Ising model on the stuffed honeycomb lattice, with J₁, J₁′, J₂, W and h

The infinite stuffed honeycomb lattice consists of the integer points (x, y), of type A where x − y is divisible by 3 and B elsewhere, with metric R² = x² + xy + y². Each site has a spin σ = ±1, and H = Σ J σᵢσⱼ + Σ W σᵢσⱼσₖ − Σ h σᵢ, counting each pair once, with couplings labelled by symmetry class. W acts on every image of the equilateral triangle (0,0), (1,0), (0,1) (2 per site).

class | R² | example | pairs per site
1 | 1 | (0,0) to (1,0), A–B | 2
1′ | 1 | (1,0) to (0,1), B–B | 1
2 | 3 | (2,0) to (0,1), B–B | 2

Bound the ground-state energy per site, E₀, for (J₁, J₁′, J₂, W, h) = (5, 5, 3, 2, 20), (12, −3, 8, −2, 13) and (12, 13, 3, −6, 9).

With spatial averages M = ⟨σ⟩, C = ⟨σᵢσⱼ⟩ and T = ⟨σᵢσⱼσₖ⟩, the energy per site is E = 2J₁C₁ + J₁′C₁′ + 2J₂C₂ + 2WT − (1/3)hM_A − (2/3)hM_B. An inequality that holds in every state of a small cluster can be averaged over all the cluster's symmetry images. That makes it a linear constraint on these moments in any configuration, periodic or not. Below, a, b, c, … are the values on a cluster's sites, in order, and brackets give the classes of their pairs. Each step adds a constraint that the last optimum violates, and minimizes E again. The steps were picked from a wider search, with the final certificate known.

For (5, 5, 3, 2, 20), E = −(20/3)M_A − (40/3)M_B + 10C₁ + 5C₁′ + 6C₂ + 4T. Term by term, E ≥ −45 at the moments (M_A, M_B, C₁, C₁′, C₂, T) = (1, 1, −1, −1, −1, −1).
On the pair a (0,0), b (1,0) [types AB; in class 1], L₁ = ⟨(1−a)(1−b)⟩ = 1 − M_A − M_B + C₁ ≥ 0. It was −2 at the last optimum; now linear programming gives E ≥ −95/3 at (−1, 1, −1, −1, −1, −1).
On (2,0), (0,1) [types BB; in class 2], L₂ = ⟨(1−a)(1−b)⟩ = 1 − 2M_B + C₂ ≥ 0. It was −2; now E ≥ −25 at (0, 0, −1, −1, −1, −1).
On the equilateral triangle a (0,0), b (1,0), c (0,1) [types ABB; ab, ac in class 1; bc in 1′], ⟨(a+b+c)²⟩ = 3 + 4C₁ + 2C₁′ ≥ 1, as the sum is odd, so L₃ = 1 + 2C₁ + C₁′ ≥ 0. It was −2; now E ≥ −65/3 at (1, 0, 0, −1, −1, −1).
On (2,0), (0,1), (1,2) [types BBB; all pairs in class 2], (a+b+c)² ≥ 1 gives L₄ = 1 + 3C₂ ≥ 0. It was −2; now E ≥ −179/9 at (2/3, 1/3, 0, −1, −1/3, −1).
On (1,0), (0,1) [types BB; in class 1′], L₅ = ⟨(1−a)(1−b)⟩ = 1 − 2M_B + C₁′ ≥ 0. It was −2/3; now E ≥ −53/3 at (1, 0, 0, −1, −1/3, −1).
On the centred triangle a (1,−1), b (1,0), c (2,0), d (0,1) [types BBBB; ab, bc, bd in 1′; ac, ad, cd in 2], ⟨(a+b+c+d−1)²⟩ = 5 − 8M_B + 6C₁′ + 6C₂ ≥ 1, so L₆ = 2 − 4M_B + 3C₁′ + 3C₂ ≥ 0. It was −2; now E ≥ −437/27 at (1/9, 1/3, −5/9, 1/9, −1/3, −1).
On the centred triangle a (1,−1), b (−1,0), c (0,0), d (0,1) [types BBAB; ac, bc, cd in 1; ab, ad, bd in 2], ⟨(a+b+c+d−1)²⟩ = 5 − 2M_A − 6M_B + 6C₁ + 6C₂ ≥ 1, so L₇ = 2 − M_A − 3M_B + 3C₁ + 3C₂ ≥ 0. It was −16/9; now E ≥ −15 at (1, −1/5, −1/5, −3/5, −1/3, −1).
On the rhombus a (0,0), b (1,0), c (−1,1), d (0,1) [types ABBB], add these lines, whose means follow the arrows:
  bc → C₂
  abd + acd → 2T
Over 2⁴ states the least sum is −1, so L₈ = 1 + C₂ + 2T ≥ 0. It was −4/3; now E ≥ −119/9 at (1/3, 1/3, −1/3, −1/3, 1/9, −5/9).
On (0,0), (1,0), (0,1) [types ABB; ab, ac in 1; bc in 1′; abc in T], L₉ = ⟨(1−a)(1−b)(1−c)⟩ = 1 − M_A − 2M_B + 2C₁ + C₁′ − T ≥ 0. It was −4/9; now E ≥ −12 at (1/2, 1/2, 0, 0, 0, −1/2).
The certificate is E + 12 = (29/8)L₁ + (1/2)L₅ + (7/12)L₆ + (7/24)L₇ + (27/8)L₈ + (11/4)L₉, in which no term is negative. From above, a search of periodic cells suggests σ = −1 only at (0,0), (2,0), (0,2), with periods (2,2), (−2,4) (12-site 2×2 cell). Per cell 12 of 24, 6 of 12 and 12 of 24 pairs are antiparallel, which matches the optimum, so E₀ = −12.
Relative to the ordering energy (a uniformly random configuration’s energy minus this one’s), 12, the gap went 275%, 164%, 108%, 81%, 66%, 47%, 35%, 25%, 10%, 0, and dropping one constraint reopens it to 8.3% (L₁), 6.5% (L₆), 0.31% (L₇), 25% (L₈) or 10% (L₉). Dropping just L₅ costs nothing. As C₂ = (1/8)L₁ − (1/2)L₅ + (1/4)L₆ + (1/8)L₇ − (1/8)L₈ − (1/4)L₉, any configuration within ε of E₀ has −ε ≤ C₂ ≤ (3/7)ε.

For (12, −3, 8, −2, 13), E = −(13/3)M_A − (26/3)M_B + 24C₁ − 3C₁′ + 16C₂ − 4T. With L₁ to L₉, E ≥ −32 at (1, −1, −1, 1, −1/3, 1).
On (−1,0), (0,0), (0,1) [types BAB; ab, bc in 1; ac in 2], (a+b+c)² ≥ 1 gives L₁₀ = 1 + 2C₁ + C₂ ≥ 0. It was −4/3; now E ≥ −196/9 at (1, −1/3, −1/3, 1, −1/3, 1).
On (1,0), (2,0), (0,1) [types BBB; ab, ac in 1′; bc in 2], (b+c−a)² ≥ 1 gives L₁₁ = 1 − 2C₁′ + C₂ ≥ 0. It was −4/3; now E ≥ −154/9 at (1, −1/3, −1/3, 1/3, −1/3, 1/3).
On the sites of L₆, ⟨(a−b+c+d+1)²⟩ = 5 + 4M_B − 6C₁′ + 6C₂ ≥ 1, so L₁₂ = 2 + 2M_B − 3C₁′ + 3C₂ ≥ 0. It was −2/3; now E ≥ −17 at (0, 0, −1/3, 1/3, −1/3, 2/3).
On the sites of L₈, add:
  −(b + c) → −2M_B
  ab + ac → 2C₁
  −(bd + cd) → −2C₁′
  2bc → 2C₂
  −(abd + acd) → −2T
Over 2⁴ states the least sum is −2, so L₁₃ = 1 − M_B + C₁ − C₁′ + C₂ − T ≥ 0. It was −2/3; now E ≥ −114/7 at (5/7, −1/7, −3/7, 3/7, −1/7, 1/7).
The certificate is E + 114/7 = (4/7)L₁ + (59/42)L₇ + (33/14)L₉ + (45/7)L₁₀ + (26/21)L₁₂ + (23/14)L₁₃. Take σ = −1 only where 4x − y ≡ 0, 2, 7, 8, 10, 11, 13, 14, 19 mod 21 (21-site √7×√7 cell). Per cell 30 of 42, 6 of 21 and 24 of 42 pairs are antiparallel, which matches the optimum, so E₀ = −114/7.
Relative to the ordering energy, 114/7, the gap went 96%, 34%, 5.1%, 4.4%, 0, and dropping one constraint reopens it to 6.4% (L₇), 9.2% (L₉), 20% (L₁₀), 5.1% (L₁₂) or 4.4% (L₁₃). Dropping just L₁ costs nothing. For general couplings the multipliers are (5J₁ − 6J₁′ − 10J₂ + 10W + 2h)/7 on L₁, (6J₁′ + 24J₂ + 18W + 5h − 12J₁)/42 on L₇, (10J₁′ + 12J₂ − 6J₁ − 26W − h)/14 on L₉, (9J₁ − J₁′ − 4J₂ + 4W − 2h)/7 on L₁₀, (3J₁′ + 12J₂ − 6J₁ − 12W − h)/21 on L₁₂ and (6J₁ − 10J₁′ − 12J₂ − 2W + h)/14 on L₁₃. Varying h alone, the proof holds for 11 ≤ h ≤ 71/2.

For (12, 13, 3, −6, 9), E = −3M_A − 6M_B + 24C₁ + 13C₁′ + 6C₂ − 12T. With L₁ to L₁₃, E ≥ −24 at (1, −1, 0, −1, −1/3, 1).
On the sites of L₁₁, (a+b+c)² ≥ 1 gives L₁₄ = 1 + 2C₁′ + C₂ ≥ 0. It was −4/3; now E ≥ −70/3 at (1, −1, −1/3, −1/3, −1/3, 1).
On the rhombus a (0,0), b (1,0), c (−1,1), d (0,1) [types ABBB; ab, ac, ad in 1; bd, cd in 1′; bc in 2], ⟨(a+b+c+d+1)²⟩ = 5 + 2M_A + 6M_B + 6C₁ + 4C₁′ + 2C₂ ≥ 1, so L₁₅ = 2 + M_A + 3M_B + 3C₁ + 2C₁′ + C₂ ≥ 0. It was −2; now E ≥ −1038/53 at (−1, 7/53, −9/53, −21/53, −5/53, 1).
On the sites of L₈, add:
  bc → C₂
  −(abd + acd) → −2T
Over 2⁴ states the least sum is −1, so L₁₆ = 1 + C₂ − 2T ≥ 0. It was −58/53; now E ≥ −17 at (−4/5, 1/5, −2/5, −1/5, −1/5, 2/5).
On a cluster of 13 sites, optimized weights (not listed), checked on all 2¹³ states, give L₁₇ = 31 + M_A − 16M_B + 28C₁ + 3C₁′ + 18C₂ − 41T ≥ 0. It was −24/5; now E ≥ −116/7 at (−1, 1/7, −1/7, −5/7, 3/7, 5/7).
The certificate is E + 116/7 = (83/14)L₉ + (17/28)L₁₄ + (19/7)L₁₅ + (3/28)L₁₆ + (1/7)L₁₇ + (1/14)(1 + M_A). Take σ = +1 only at (1,−6), (2,−5), (0,−4), (3,−4), (1,−3), (4,−3), (−1,−2), (2,−2), (−2,−1), (0,−1), (3,−1), (4,−1), (7,−1), (−4,0), (−1,0), (1,0), (5,0), (7,0), (−3,1), (0,1), (2,1), (3,1), (5,1), (−5,2), (−2,2), (0,2), (4,2), (6,2), (−4,3), (−2,3), (1,3), (2,3), (5,3), (−1,4), (3,4), (0,5), (1,5), (2,6), (0,7), (1,8), with periods (−5,10), (8,5) (105-site cell). Per cell 120 of 210, 90 of 105 and 56 of 210 pairs are antiparallel, and the moments are (−1, 1/7, −1/7, −5/7, 7/15, 5/7), so −116/7 ≤ E₀ ≤ −572/35. The gap, (17/28)·(4/105) + (19/7)·(4/105) + (3/28)·(4/105) + (1/7)·(24/35) = 8/35, comes from L₁₄ = 4/105, L₁₅ = 4/105, L₁₆ = 4/105 and L₁₇ = 24/35. The search did not close it.
Relative to the ordering energy, 572/35, the gap went 47%, 43%, 20%, 4.0%, 1.4%, and dropping one constraint widens it to 35% (L₉), 1.8% (L₁₄), 6.1% (L₁₅), 1.5% (L₁₆) or 4.0% (L₁₇). The simpler choice of σ = +1 only where 7x − y ≡ 1, 2, 4, 7, 11, 13, 16, 17, 20, 22, 26, 29, 31, 32, 35, 38, 41, 43, 44, 47, 49, 53, 55 mod 57 (57-site √19×√19 cell) has moments (−1, 4/19, −4/19, −11/19, 5/19, 11/19), so the certificate's nonzero terms are L₁₄ = 2/19, L₁₅ = 2/19 and L₁₆ = 2/19, and it lies (17/28)·(2/19) + (19/7)·(2/19) + (3/28)·(2/19) = 48/133 above the lower bound.

The searches whose results were kept took 2 s.